A strict-correlation bound on the ground state of two electrons hopping on 8 sites of a triangular lattice

A finite lattice model has two spin-½ electrons, at most two per site. Along two unit vectors at 60°, the sites are A (0,0), B (2,0), C (0,1), D (1,1), E (2,1), F (3,1), G (1,2), H (2,2):

  A   B
   C D E F
      G H

The Coulomb pair energy 60/r is rounded to w = 60, 35, 30, 23, 20, 17, 17 at squared distances r² = 1, 3, 4, 7, 9, 12, 13. A pair on one site has w = 120. With n_i counting the particles on site i, the Hamiltonian is Ĥ = T + W, where W is the total repulsion and T hops with amplitude −t = −15 along the bonds AC, BD, BE, CD, DE, DG, EF, EG, EH, FH, GH. E₀ is its lowest eigenvalue.

Bounds are rounded outwards (lower ones down, upper ones up). Gaps come from the printed numbers.

The pair energies are
    A   B   C   D   E   F   G   H
A 120  30  60  35  23  17  23  17
B     120  35  60  60  35  35  30
C         120  60  30  20  35  23
D             120  60  30  60  35
E                 120  60  60  60
F                     120  35  60
G                         120  60
H                             120

Upper bounds. Without hopping, a best configuration (list of occupied sites) is AF, with repulsion 17, so E₀ ≤ 17. A trial vector from diagonalizing 64 states of least |S_z| gives E₀ ≤ −44.13, with ⟨n⟩ = A 0.18, B 0.15, C 0.28, D 0.30, E 0.36, F 0.21, G 0.22, H 0.30. Gaps are relative to the 61.13 that hopping gains.

Lower bounds. For any potential u, Ĥ = (T + Σ u_i n_i) + (W − Σ u_i n_i). The first part describes free fermions, and is at least the sum of its lowest filled levels, which are rounded down here. The second is classical, and is at least its minimum over the 36 configurations.
1. Take u = 0. The filled levels sum to −2·49.22 = −98.44. The classical minimum is 17, at AF (tied with AH). So E₀ ≥ −81.44 (gap 61%).
2. Take the mean field of the trial occupations, Σ_{j≠i} w_ij ⟨n_j⟩ + 60⟨n_i⟩, rounded and shifted: u = (0, 23, 15, 37, 40, 18, 32, 25). The filled levels sum to −2·18.68 = −37.36. The classical minimum is 35 − 62 = −27, at DH. So E₀ ≥ −64.36 (gap 33%).
3. Maximize over u, which is Kohn–Sham theory with the strictly correlated functional, and round: u = (0, 19, 7, 27, 39, 19, 32, 24). The filled levels sum to −2·21.81 = −43.62. The classical minimum is 23 − 39 = −16, at AE (tied with BG, CE, DF, DH and FG). So E₀ ≥ −59.62 (gap 25%).

Before u is rounded, mixtures of the free ground states and of the classical minima share one density, A 0.12, B 0.21, C 0.25, D 0.39, E 0.37, F 0.17, G 0.23, H 0.25 (uncertified; rounding makes them total 1.99). The determinant of the filled levels is itself a trial state, with energy at most −35.2. The gap of 15.49 has two sources: the trial vector lies 4.57 above step 3's sum of levels and 10.92 above its classical minimum. Eight of the vector's likeliest configurations are
configuration | repulsion W | Σu | W − Σu above its minimum | probability
CE | 30 | 46 | 0 | 0.084
DH | 35 | 51 | 0 | 0.078
CH | 23 | 31 | 8 | 0.072
DE | 60 | 66 | 10 | 0.066
DF | 30 | 46 | 0 | 0.060
AE | 23 | 39 | 0 | 0.055
CF | 20 | 26 | 10 | 0.051
AH | 17 | 24 | 9 | 0.042

Changing the hopping, with u optimized anew and each gap relative to that hopping's gain:
t | E₀ ≥, with u = 0 | E₀ ≥, best u | E₀ ≤ | gap
1 | 10.4 | 15.276 | 15.388 | 6.9%
3 | −2.7 | 8.36 | 9.73 | 19%
10 | −48.7 | −29.29 | −18.48 | 30%
15 | −81.5 | −59.62 | −44.13 | 25%
30 | −179.9 | −153.15 | −136.48 | 11%
100 | −639.3 | −610.11 | −592.23 | 2.9%